Closing an energy window from both sides: one empty orbital and three lone pairs of thioacetone with its C2–S bond stretched to 3.40 Å

Thioacetone (C₃H₆S, SMILES CC(C)=S, with its heavy atoms numbered from the left), with its C2–S bond stretched from 1.62 to 3.40 Å. Its heavy atoms lie in the yz plane. We keep 6 electrons in 6 localized RHF/cc-pVDZ orbitals, and freeze the other 34. Filled in the mean field: 1 = s(S), 2 = px(S), 3 = py(S). Empty: 4 = pz(S), 5 = outer dyz(S), 6 = outer dxz(S). Outer orbitals lie beyond the valence shells.

H = Σ h_pq E_pq + ½ Σ (pq|rs)(E_pq E_rs − δ_qr E_ps), where E_pq = a_p†a_q + b_p†b_q, and a and b annihilate up and down electrons. Our bounds are for this finite model, defined by these rounded integrals, with h_pq = h_qp, (pq|rs) = (qp|rs) = (rs|pq) and all others zero. All energies are in millihartree.
h11 = −3060, h22 = −2488, h33 = −2488, h44 = −2441, h55 = −1825, h66 = −1825, h26 = −3, h35 = −5
(11|11) = 525, (11|22) = 475, (11|33) = 475, (11|44) = 467, (11|55) = 502, (11|66) = 503, (22|22) = 471, (22|33) = 419, (22|44) = 413, (22|55) = 431, (22|66) = 475, (33|33) = 471, (33|44) = 413, (33|55) = 474, (33|66) = 432, (44|44) = 458, (44|55) = 467, (44|66) = 467, (55|55) = 530, (55|66) = 476, (66|66) = 532
(12|12) = 104, (13|13) = 104, (14|14) = 100, (15|15) = 53, (16|16) = 53, (23|23) = 26, (24|24) = 26, (25|25) = 12, (26|26) = 81, (34|34) = 26, (35|35) = 81, (36|36) = 12, (45|45) = 79, (46|46) = 79, (56|56) = 27
(11|14) = 2, (11|26) = 3, (11|35) = 3, (22|14) = −1, (33|14) = −1, (33|35) = 1, (44|14) = −4, (44|26) = −3, (44|35) = −3, (55|14) = −2, (55|26) = −1, (66|14) = −2, (66|26) = −1
(12|16) = 2, (12|24) = −1, (12|46) = 79, (13|15) = 2, (13|34) = −1, (13|45) = 79, (14|26) = 78, (14|35) = 78, (15|34) = 36, (16|24) = 36, (23|56) = 21, (24|46) = −2, (25|36) = 12, (26|35) = 57, (34|45) = −2

We want a narrow window on the energy E of the lowest singlet. Is the lower bound or the trial state more at fault? The variational 2-RDM (two-electron reduced density matrix) lower bound, or bootstrap, is a semidefinite program. Its unknowns are the one- and two-body moments (expectation values), and it minimizes ⟨H⟩ under conditions that the true state meets. The moments that it finds, the minimizer, need not be those of any state. They can be taken real, and averaged over spin rotations and the changes of orbitals' signs that leave H unchanged. We start with the sum rules ⟨N⟩ = 6, ⟨E_pq N⟩ = 6⟨E_pq⟩ and ⟨S²⟩ = 0, and with ⟨O†O⟩ ≥ 0 for every O that removes two electrons (the P condition), adds two (Q) or moves one (G). At each step we try further conditions, going on to larger ones, up to a limit, if none gains much. We shortlist them by their results, and from that list keep the cheapest that gains at least two thirds as much as the best. We then try some larger trial states, and take the smallest that would gain more than that condition did. As if full CI were out of reach, we allow at most 148 coefficients.

For orbital 1, say, n1 = E11, m1 = 2 − n1, S1 is its spin, and z1, s1 and d1 project on zero, single and double occupation. A configuration lists the number of electrons in each orbital. The upper bound comes from a cheap configuration-interaction (CI) trial state, here CI in the configurations 222000, 220200, 202200, 121110, 112101 and 022200, at −9648.771. Its main configurations, with their weights rounded down, are 222000 78.6%, 220200 9.6%, 202200 9.5%, 121110 1.0%, 112101 1.0%, 022200 0.06%. We start from the minimizer's likeliest configuration, and add others, now and later, in order of their gains in perturbation theory. Numbers are computed in floating point unless they are called proved. Proved bounds are rounded outwards. Unproved energies and gains can be off by 1 in their last digit, as we round them so that they add up. Working uses the printed numbers, an expectation value given without working uses the unrounded moments, and a 0 may be a small number rounded.

Step 1. P, Q and G give −9669.997, which leaves a gap of 21.226. We show a few of the moments, rounded, in units of 10⁻⁴. We mostly pick ones that differ a lot from the trial state's, or that a test below depends on.
moment | meaning | trial state | minimizer
d6 | outer dxz(S) doubly occupied | 0 | 55
m2m3 | holes in px(S) times holes in py(S) | 0 | 346
m2n6 | holes in px(S) times electrons in outer dxz(S) | 102 | 328
n5n6 | electrons in outer dyz(S) times electrons in outer dxz(S) | 0 | 243
S2·S3 | spin correlation of px(S) and py(S) | 0 | −255
S4·S6 | spin correlation of pz(S) and outer dxz(S) | −55 | −93
E62E53 | electrons from px(S) to outer dxz(S) and from py(S) to outer dyz(S) | 0 | −988
Against the trial state, the minimizer changes the terms of H that move no electrons by +22.58. Among the others, it saves most on moving two electrons from px(S) and py(S) to outer dyz(S) and outer dxz(S) (−11.91), then a pair from py(S) to outer dyz(S) (−6.90), then a pair from px(S) to outer dxz(S) (−6.86).

Erdahl's T1 condition is ⟨O†O + OO†⟩ ≥ 0 for any sum O of products of three annihilators. The three-body terms cancel. T2 is like T1, but for products of a creator followed by two annihilators. The negative eigenvalues of the whole T1 matrix, over spin orbitals, add up to −1548 in those units, with most weight on products of the orbitals 145 (13%), 146 (13%), 236 (10%) and 235 (10%). Those of T2 add up to −5164, led by 5†26 (6%), 6†35 (6%), 6†45 (5%) and 5†46 (5%).

To find the numbered tests, we scan thousands of simple inequalities at the minimizer, and pick a few that it breaks, favouring short ones with a large estimated gain.

(1) An odd number of electrons in px(S), outer dyz(S) and outer dxz(S) leaves a net spin. With Y = m2 + n5 − n6 − 1 and T = S2 − S5 + S6, Y + 2Tz is odd, so its square is at least 1, and averaging over rotations gives 3Y² + 4T² ≥ 3.
⟨Y²⟩ = ⟨1 − m2 − n5 + 3 n6 + 2 z2 + 2 d5 + 2 d6 + 2 m2n5 − 2 m2n6 − 2 n5n6⟩ = 10000 − 2342 − 213 + 3(212) + 2(925) + 2(55) + 2(55) + 2(103) − 2(328) − 2(243) = 9215
⟨T²⟩ = ⟨¾ s2 + ¾ s5 + ¾ s6 − 2 S2·S5 + 2 S2·S6 − 2 S5·S6⟩ = ¾(491) + ¾(102) + ¾(102) − 2(19) + 2(−51) − 2(11) ≈ 359
⟨3Y² + 4T² − 3⟩ = 3(9215) + 4(359) − 30000 = −919, which is impossible. The trial state gives 234.

(2) W = 2 S4·S6 + S2·S6 vanishes unless outer dxz(S) has an unpaired electron. If only orbital 4 has one too, W ≥ −3/2, and if only 2 has, W ≥ −¾. If both have, W is ¾ in the quartet and −¾ ± ½√3 in the doublets. So, rounding down, W ≥ −(13/8) s6.
⟨(13/8) s6 + 2 S4·S6 + S2·S6⟩ = (13/8)(102) + 2(−93) + (−51) ≈ −71, which is impossible. The trial state gives 9.4.

Three sets in braces give the orbitals for each of O's three factors. Doublet or quartet limits O to that spin. We can ask that a few orbitals have a positive reduced density matrix, with only the electron numbers and spins that the other orbitals can complete. Its higher moments are new unknowns, shared with any other condition on those orbitals.
A condition's cost is its number of Lagrange multipliers: one for an equation or inequality, and r(r + 1)/2 for each spin block with r rows, which makes 2034 for P, Q and G. Its least eigenvalue is that of its matrix at the current minimizer, in the moments' units, with a row for each distinct product of operators. Its gain is the rise in the bound when we add it and solve again. A density matrix has a row for each allowed state. Higher moments are chosen to make the least eigenvalue as large as possible, even where kept conditions share them.
To search for good orbitals for a type of condition, we estimate the gains of many choices, solve with up to three of the most promising, and list the best. Other candidates may just take the orbitals of a numbered test. In all we solve with 13 conditions, and list 8.
condition | cost | least eigenvalue | gain
(2) alone | 1 | – | 0.518
T1 on {1}{2,3}{5,6} | 46 | −29 | 2.613
(1) for every choice of orbitals | 60 | – | 1.412
density matrix of {2,5,6} | 105 | −3.7 | 1.680
density matrix of {2,4,6} | 105 | −1.5 | 0.856
quartet T2 on {1,5,6}†{2,5,6}{3,5,6} | 171 | −39 | 2.220
T2 on {5,6}†{2,5}{3,6} | 172 | −48 | 1.982
quartet T1 | 210 | −25 | 3.458
We keep T1 on {1}{2,3}{5,6}, and the gap falls to 18.613.

We can also lower the upper bound. The trial state has 8 coefficients, one for each spin-adapted configuration, and we try some with more.
trial state | coefficients | fall in energy
CI with no singly occupied orbital (DOCI) | 20 | −26.759
CI with a fixed number of electrons in each group of orbitals (2 in {1,6}, 2 in {2,4}, 2 in {3,5}) | 37 | −8.548
CISD (up to two electrons moved from 222000) | 55 | 9.111
multireference CISD (up to two electrons moved from 222000, 220200 or 202200) | 104 | 10.816
We move to CISD (up to two electrons moved from 222000), at −9657.882, and the gap falls to 9.502.

Step 2.
moment | meaning | trial state | minimizer
d5 | outer dyz(S) doubly occupied | 13 | 66
n4 | electrons in pz(S) | 3121 | 4516
S2·S3 | spin correlation of px(S) and py(S) | −8 | −301
S4·S5 | spin correlation of pz(S) and outer dyz(S) | −59 | −66
E51E43 | electrons from s(S) to outer dyz(S) and from py(S) to pz(S) | −187 | −433

The negative eigenvalues of T1 add up to −969, led by 145 (15%), 146 (15%), 236 (14%) and 235 (14%). Those of T2 add up to −4069, led by 1†23 (7%), 6†26 (4%), 5†35 (4%) and 5†26 (4%).

(3) The spin of outer dyz(S) can't pair fully with py(S) and pz(S) at once. They have spin j ≤ 1, and its product with a spin ½ is at least −(j + 1)/2. So S5·(S3 + S4) ≥ −s5.
⟨s5 + S3·S5 + S4·S5⟩ = 70 + (−52) + (−66) = −48, which is impossible. The trial state gives 9.1. Mixing in 48/57.1 ≈ 84% of the trial state would repair it, so alone it can close at most that much of the gap.

(4) An odd number of electrons in s(S), px(S) and py(S) leaves a net spin. With Y = m1 − m2 − m3 + 1 and T = S1 + S2 + S3, Y + 2Tz is odd, so 3Y² + 4T² ≥ 3.
⟨Y²⟩ = ⟨1 + 3 m1 − m2 − m3 + 2 z1 + 2 z2 + 2 z3 − 2 m1m2 − 2 m1m3 + 2 m2m3⟩ = 10000 + 3(301) − 2309 − 2309 + 2(49) + 2(846) + 2(842) − 2(305) − 2(308) + 2(409) = 9351
⟨T²⟩ = ⟨¾ s1 + ¾ s2 + ¾ s3 + 2 S1·S2 + 2 S1·S3 + 2 S2·S3⟩ = ¾(203) + ¾(617) + ¾(624) + 2(−65) + 2(−66) + 2(−301) = 219
⟨3Y² + 4T² − 3⟩ = 3(9351) + 4(219) − 30000 = −1071, which is impossible. The trial state gives 823. So alone it can close at most 1071/1894 ≈ 57% of the gap.

T2′ extends T2 by letting each of its two squares add its own single annihilators, on any of the same orbitals, to O. Braces limit O to some orbitals.
We solve with 14 conditions, and list 8.
condition | cost | least eigenvalue | gain
(4) alone | 1 | – | 0.854
(3) alone | 1 | – | 0.265
(4) for every choice of orbitals | 60 | – | 0.854
T2′ on {1,6} | 81 | −14 | 0.102
doublet T2 on {3,5}†{1,2}{4,6} | 136 | −29 | 1.240
quartet T2 on {1,5,6}†{2,5,6}{3,5,6} | 171 | −46 | 1.236
quartet T1 | 210 | −18 | 1.170
T1 on {1,2,5}{1,2,5}{3,4,6} | 423 | −33 | 2.120
We keep T1 on {1,2,5}{1,2,5}{3,4,6}, and the gap falls to 7.382.

trial state | coefficients | fall in energy
the same CI with 020220, 002202, 200220, 200202, 011211, 110121, 101112 and 020202 added | 66 | 2.297
multireference CISD (up to two electrons moved from 222000, 220200 or 202200) | 104 | 1.705
CI with at most two singly occupied orbitals | 110 | −35.862
CISDT (up to three electrons moved from 222000) | 120 | 0.004
We move to the same CI with 020220, 002202, 200220, 200202, 011211, 110121, 101112 and 020202 added, at −9660.179, and the gap falls to 5.085.

Step 3.
moment | meaning | trial state | minimizer
d6 | outer dxz(S) doubly occupied | 18 | 50
n4 | electrons in pz(S) | 3462 | 4206
S1·S6 | spin correlation of s(S) and outer dxz(S) | 26 | 33
S2·S4 | spin correlation of px(S) and pz(S) | 26 | −192
E61E42 | electrons from s(S) to outer dxz(S) and from px(S) to pz(S) | −169 | −306
Against the trial state, the minimizer changes the terms of H that move no electrons by +5.24. Among the others, it saves most on moving two electrons from s(S) and px(S) to pz(S) and outer dxz(S) (−2.70), then two electrons from px(S) and py(S) to outer dyz(S) and outer dxz(S) (−2.08), then two electrons from s(S) and py(S) to pz(S) and outer dyz(S) (−2.06).

The negative eigenvalues of T1 add up to −257, led by 146 (17%), 346 (8%), 115 (8%) and 236 (6%). Those of T2 add up to −1406, led by 1†23 (9%), 6†26 (6%), 6†46 (5%) and 3†16 (4%).

(5) The spin of s(S) can couple to outer dxz(S) only while that holds one electron, and S1·S6 is −¾ in a singlet and ¼ in a triplet. So S1·S6 ≤ ¼ s6.
⟨¼ s6 − S1·S6⟩ = ¼(95) − 33 = −9.25, which is impossible. The trial state gives 6.1. So alone it can close at most 9.25/15.35 ≈ 60% of the gap.

(6) W = 3 S2·S6 + 2 S4·S6 vanishes unless outer dxz(S) has an unpaired electron. If only orbital 2 has one too, W ≥ −9/4, and if only 4 has, W ≥ −3/2. If both have, W is 5/4 in the quartet and −5/4 ± ½√7 in the doublets. So, rounding down, W ≥ −(21/8) s6.
⟨(21/8) s6 + 3 S2·S6 + 2 S4·S6⟩ = (21/8)(95) + 3(−64) + 2(−58) ≈ −59, which is impossible. The trial state gives 42. So alone it can close at most 59/101 ≈ 58% of the gap.

We solve with 17 conditions, and list 9. From a long list like this one we also drop some at random, but never the best of all.
condition | cost | least eigenvalue | gain
(6) alone | 1 | – | 0.106
(5) alone | 1 | – | 0.178
(6) for every choice of orbitals | 120 | – | 0.109
doublet T2 on {3,5}†{1,2}{4,6} | 136 | −12 | 0.114
T2 on {3,5}†{1,4}{2,6} | 172 | −22 | 0.358
T1 on {1,3}{1,6}{2,4,5} | 276 | −16 | 0.565
quartet T2 on {1,2,5,6}†{1,3,4,6}{2,3,4,6} | 820 | −25 | 0.912
density matrix of {1,2,4,6} | 860 | −0.98 | 1.808
all of T1 | 2695 | −28 | 1.148
The last addition has cut the gain of doublet T2 on {3,5}†{1,2}{4,6} from 1.240 to 0.114. We keep the density matrix of {1,2,4,6}, and the gap falls to 3.277.

trial state | coefficients | fall in energy
the same CI with 002220, 200022 and 000222 added | 69 | 0.091
the same CI with 002220, 200022, 000222, 002022, 201210, 020022, 210201 and 111111 added | 78 | 0.099
multireference CISD (up to two electrons moved from 222000 or 220200) | 85 | −1.056
The condition gained more, so the trial state stays.

Step 4.
moment | meaning | trial state | minimizer
m2 | holes in px(S) | 1732 | 2786
m1m3 | holes in s(S) times holes in py(S) | 118 | 240
m1n6 | holes in s(S) times electrons in outer dxz(S) | 136 | 185
m2n4 | holes in px(S) times electrons in pz(S) | 3282 | 5400
E42² | a pair from px(S) to pz(S) | −5068 | −6290

The negative eigenvalues of T1 add up to −150, led by 346 (14%), 115 (11%), 125 (11%) and 156 (10%). Those of T2 add up to −888, led by 1†23 (10%), 4†15 (9%), 1†34 (7%) and 3†16 (6%).

(7) This tests the amplitude for moving two electrons from py(S) and pz(S) to s(S) and outer dyz(S) with the T2 operators u = E36a1, v = E31a6 and w = E56a4, writing (u,v) for ⟨u†v + vu†⟩.
(u,u) = ⟨m1 − ½ m1m3 − ½ m1n6 + ½ m3n6 − 2 S3·S6⟩ = 273 − ½(240) − ½(185) + ½(61) − 2(15) = 61
(v,v) = ⟨m1 − ½ m1m3 − ½ m1n6 + ½ m3n6 − 2 S1·S3⟩ = 273 − ½(240) − ½(185) + ½(61) − 2(−58) = 207
(w,w) = ⟨n5 − ½ n4n5 + ½ n4n6 − ½ n5n6 − 2 S5·S6⟩ = 185 − ½(227) + ½(166) − ½(45) − 2(−14) = 160
(u,v) = ⟨−½ m1 + ¼ m1m3 + ¼ m1n6 − ¼ m3n6 + S1·S3 − S1·S6 + S3·S6⟩ = −½(273) + ¼(240) + ¼(185) − ¼(61) + (−58) − 30 + 15 = −118.5
(u,w) = ⟨−½ E53E14⟩ = −½(174) = −87
(v,w) = ⟨−½ E13E54⟩ = −½(−154) = 77
For O = 6u + 3v + 2w, (O,O) = 36(61) + 9(207) + 4(160) + 36(−118.5) + 24(−87) + 12(77) = −731, which is impossible. The trial state gives 1485.

We solve with 11 conditions, and list 7.
condition | cost | least eigenvalue | gain
(7) with any coefficients | 6 | −16 | 0.164
T2 on {3,5}†{6}{1,4} | 46 | −13 | 0.179
quartet T1 | 210 | −5.7 | 0.200
T1 on {2,6}{1,3,4,5}{1,3,4,5} | 606 | −11 | 0.399
all of T1 | 2695 | −20 | 0.537
quartet T2 on {1,2,3,5,6}†{1,3,4,5,6}{2,3,4,5,6} | 2850 | −19 | 0.740
T2′ on {1,3,4,5} | 2928 | −53 | 0.681
We keep all of T1, and the gap falls to 2.740.

trial state | coefficients | fall in energy
the same CI with 002220, 200022 and 000222 added | 69 | 0.091
the same CI with 002220, 200022, 000222, 002022, 201210, 020022, 210201 and 111111 added | 78 | 0.099
The condition gained more, so the trial state stays.

Step 5.
moment | meaning | trial state | minimizer
m2 | holes in px(S) | 1732 | 2463
z2 | px(S) empty | 803 | 1158
m2n4 | holes in px(S) times electrons in pz(S) | 3282 | 4754
E42² | a pair from px(S) to pz(S) | −5068 | −5946
E21E64 | electrons from s(S) to px(S) and from pz(S) to outer dxz(S) | −567 | −703
Against the trial state, the minimizer changes the terms of H that move no electrons by +3.48. Among the others, it saves most on moving a pair from px(S) to pz(S) (−2.28), then two electrons from s(S) and pz(S) to px(S) and outer dxz(S) (−1.99), then two electrons from px(S) and py(S) to outer dyz(S) and outer dxz(S) (−1.96).

The whole T1 matrix has hardly any negative part. The negative eigenvalues of T2 add up to −376, led by 1†23 (14%), 4†15 (8%), 3†16 (6%) and 5†35 (6%).

We solve with 5 conditions, and list 3.
condition | cost | least eigenvalue | gain
T2′ on {1,2,3} | 606 | 5.8 | 0.000
doublet T2 on {3,4,5}†{2,6}{1,3,4,5} | 1176 | −7.2 | 0.081
quartet T2 on {1,2,3,5,6}†{1,3,4,5,6}{2,3,4,5,6} | 2850 | −11 | 0.413
We keep quartet T2 on {1,2,3,5,6}†{1,3,4,5,6}{2,3,4,5,6}, and the gap falls to 2.327.

trial state | coefficients | fall in energy
the same CI with 002220, 200022 and 000222 added | 69 | 0.091
the same CI with 002220, 200022, 000222, 002022, 201210, 020022, 210201 and 111111 added | 78 | 0.099
The condition gained more, so the trial state stays.

Step 6.
moment | meaning | trial state | minimizer
m2 | holes in px(S) | 1732 | 2265
z2 | px(S) empty | 803 | 1063
m2n4 | holes in px(S) times electrons in pz(S) | 3282 | 4352
E42² | a pair from px(S) to pz(S) | −5068 | −5723
E21E64 | electrons from s(S) to px(S) and from pz(S) to outer dxz(S) | −567 | −670

The whole T1 matrix has hardly any negative part. The negative eigenvalues of T2 add up to −100, led by 4†15 (11%), 5†35 (9%), 6†35 (5%) and 5†26 (5%).

condition | cost | least eigenvalue | gain
quartet T1 | 210 | 0 | 0.000
doublet T2 on {3,4,5}†{2,6}{1,3,4,5} | 1176 | 5.0 | 0.000
density matrices of {1,2,3,4} and {1,3,4,5} | 1720 | −0.43 | 1.047
T2 on {1,4,5,6}†{4,5,6}{1,2,3,5} | 5268 | −3.8 | 0.126
doublet T2 on {1,2,3,4,5,6}†{1,4,5}{1,2,3,4,5,6} | 13203 | −4.8 | 0.308
T2′ on {1,2,3,4,5}†{1,2,4,5}{1,3,5,6} | 13773 | −12 | 0.103
We keep the density matrices of {1,2,3,4} and {1,3,4,5}, and the gap falls to 1.280.

trial state | coefficients | fall in energy
the same CI with 002220, 200022 and 000222 added | 69 | 0.091
the same CI with 002220, 200022, 000222, 002022, 201210, 020022, 210201 and 111111 added | 78 | 0.099
The condition gained more, so the trial state stays.

We stop here, at our limit of six steps.

These six additions cost 8594. Leaving out each addition in turn would lose 0.000, 0.000, 0.990, 0.111, 0.003 and 1.047. So T1 on {1,2,5}{1,2,5}{3,4,6}, for one, could now be dropped. For comparison, with the last trial state, P, Q and G would leave 3.937 with all of T1 at a cost of 2695, or 0.357 with all of T2′ at a cost of 30201.

For the conditions that we kept, the Lagrange multipliers write H as a constant plus terms with nonnegative expectation values (a sum-of-squares certificate, too long to print). Rounding them and the trial state, checking in exact arithmetic and rounding the result outwards proves −9661.459 ≤ E ≤ −9660.179.
Evaluating the certificate in the trial state shows where the remaining gap is, rounded so as to add up: 0.137 in P, 0.058 in Q, 0.426 in G, 0.065 in the density matrix of {1,2,4,6}, 0.372 in all of T1, 0.040 in quartet T2 on {1,2,3,5,6}†{1,3,4,5,6}{2,3,4,5,6} and 0.182 in the density matrices of {1,2,3,4} and {1,3,4,5}. The other conditions have under 0.001 each. Full CI, which is affordable here, gives −9660.278, so 0.099 of the gap is the trial state's own error.